Where are the electrons of Th¹³⁺?

The thorium ion Th¹³⁺ has 77 electrons and a fixed nucleus, with H = Σᵢ(−½∇ᵢ² − 90/rᵢ) + W (continuum, nonrelativistic, atomic units), where W sums 1/rᵢⱼ over 2926 pairs. Let n count the electrons within R of the nucleus. Bound ⟨n⟩ in an exact ground state, of energy E, for R = 0.022, 0.076, 0.2, 0.58 and 1.3 bohr.

Bounds are rounded outwards (lower ones down, upper ones up). The gap and percentages come from the printed numbers.

The Hartree–Fock determinant [Xe] 4f¹⁴ 5d⁹ ²D gives E ≤ −24316. So for any number t, a lower bound L on H + tn gives, in the ground state, t⟨n⟩ ≥ L − E ≥ L + 24316. Smearing the 77 electrons to Gaussians of width s lowers their repulsion, and their difference from a screening charge (charges q shaped like exp(−r²/a²)) has a positive Coulomb energy. Dropping that square gives Onsager's inequality W ≥ Σᵢu(rᵢ) − D, with u(r) = maxₛ[Σq erf(r/√(a² + s²))/r − 1/(√(2π)s)] and D = ΣΣqq′/√(π(a² + a′²)). That leaves independent electrons, whose lowest levels we add up. At t = 0, (q, a) = (3.3, 0.022), (14.2, 0.081), (33.4, 0.25), (25.7, 0.63) gives D ≤ 8780.14 (the unrounded sum of self-energies near 197, 993, 1780, 418 and cross terms near 630, 496, 152, 2036, 648, 1429). At a few radii, with one term for each Gaussian and the smeared electron's self-energy last, adding the terms as rounded:

r | best s | u(r) | screened charge 90 − ru
0.01 | 0.012 | 141 + 195 + 150 + 46 − 33 = 499 | 85.0
0.03 | 0.017 | 96 + 185 + 150 + 46 − 23 = 454 | 76.4
0.1 | 0.036 | 33.0 + 126.3 + 141.8 + 45.6 − 11.1 = 335.6 | 56.4
0.3 | 0.084 | 11.0 + 47.3 + 99.3 + 42.5 − 4.7 = 195.4 | 31.4
1 | 0.32 | 3.30 + 14.20 + 33.38 + 24.53 − 1.25 = 74.16 | 15.8

Lower bounds on the filled levels of −½∇² − 90/r + u are 1s² −3566.22, 2s² −627.67, 2p⁶ −609.07, 3s² −164.96, 3p⁶ −155.47, 3d¹⁰ −137.16, 4s² −47.78, 4p⁶ −43.32, 4d¹⁰ −34.88, 4f¹⁴ −23.21, 5s² −16.57, 5p⁶ −14.80, 5d⁹ −11.63, so E ≥ −15932.37 − 8780.14 ≥ −24713. That gap, 397 or 1.6% of the upper bound's size, gets divided by t, so t can't be small, while a large t distorts the atom.

The term tn is a barrier of radius R for t > 0, which bounds the count from below, and a well for t < 0, which bounds it from above. The screening is refitted each time. The table has the best t tried from a round series, and, if that gives information, a smaller and a larger one.

R | t | L | count
0.022 | 1000 | −22853 | ≥ 1.4
0.022 | 2000 | −21229 | ≥ 1.5
0.022 | 5000 | −18215 | ≥ 1.2
0.022 | −700 | −26160 | ≤ 2.7
0.022 | −1500 | −27983 | ≤ 2.5
0.022 | −3000 | −32066 | ≤ 2.6
0.076 | 150 | −23269 | ≥ 6.9
0.076 | 300 | −21953 | ≥ 7.8
0.076 | 700 | −19222 | ≥ 7.2
0.076 | −150 | −26297 | ≤ 13.3
0.076 | −300 | −28045 | ≤ 12.5
0.076 | −700 | −33651 | ≤ 13.4
0.2 | 70 | −22847 | ≥ 20.9
0.2 | 150 | −20994 | ≥ 22.1
0.2 | 300 | −18654 | ≥ 18.8
0.2 | −50 | −26181 | ≤ 37.3
0.2 | −100 | −27804 | ≤ 34.9
0.2 | −200 | −31559 | ≤ 36.3
0.58 | 20 | −23544 | ≥ 38.6
0.58 | 50 | −22056 | ≥ 45.2
0.58 | 100 | −20302 | ≥ 40.1
0.58 | −30 | −26618 | ≤ 76.8
0.58 | −70 | −29464 | ≤ 73.6
0.58 | −150 | −35514 | ≤ 74.7
1.3 | 20 | −23327 | ≥ 49.4
1.3 | 50 | −21626 | ≥ 53.8
1.3 | 100 | −19531 | ≥ 47.8
1.3 | −700 | −78600 | ≤ 77.6 (no information)

For the barrier of height 50 and radius 0.58, (q, a) = (2.7, 0.02), (10.3, 0.066), (20.1, 0.17), (43.7, 0.73) gives D ≤ 7069.78 and, per electron, the lower bounds 1s² −3553.36, 2s² −615.63, 2p⁶ −596.97, 3s² −149.58, 3p⁶ −140.51, 3d¹⁰ −123.34, 4s² −25.44, 4p⁶ −22.00, 4d¹⁰ −16.38, 5s² −15.85, 5p⁶ −13.65, 4f¹⁴ −10.54, 5d⁹ −9.15, so H + tn ≥ −14985.61 − 7069.78 ≥ −22056. Hence ⟨n⟩ ≥ (−22056 + 24316)/50 ≥ 45.2. Keeping the screening of t = 0 would give only 36.5.

For the well of depth 70 and radius 0.58, (q, a) = (1.5, 0.016), (5.4, 0.042), (15.3, 0.11), (54.8, 0.33) gives D ≤ 10044.86 and, per electron, the lower bounds 1s² −3611.00, 2s² −674.89, 2p⁶ −655.84, 3s² −213.97, 3p⁶ −204.29, 3d¹⁰ −185.78, 4s² −100.61, 4p⁶ −96.00, 4d¹⁰ −87.25, 4f¹⁴ −74.93, 5s² −44.15, 5p⁶ −42.04, 5g⁹ −40.17, so H + tn ≥ −19419.11 − 10044.86 ≥ −29464. Hence ⟨n⟩ ≤ (−29464 + 24316)/(−70) ≤ 73.6. Keeping the screening of t = 0 would give only 74.9.

Taking the best rows, and that the count lies between 0 and 77:

R | subshells with ⟨r⟩ < R | determinant's count | certified count | enclosed charge 90 − ⟨n⟩
0.022 | 1s | 2.0 | 1.5 to 2.5 | 87.5 to 88.5
0.076 | 1s 2s 2p | 10.0 | 7.8 to 12.5 | 77.5 to 82.2
0.2 | 1s 2s 2p 3s 3p 3d | 27.8 | 22.1 to 34.9 | 55.1 to 67.9
0.58 | 1s 2s 2p 3s 3p 3d 4s 4p 4d 4f | 59.9 | 45.2 to 73.6 | 16.4 to 44.8
1.3 | 1s 2s 2p 3s 3p 3d 4s 4p 4d 4f 5s 5p 5d | 76.0 | 53.8 to 77.0 | 13.0 to 36.2

The intervals span 50%, 47%, 46%, 47% and 31% of the determinant's counts. On average at most 23.2 electrons lie beyond 1.3 bohr.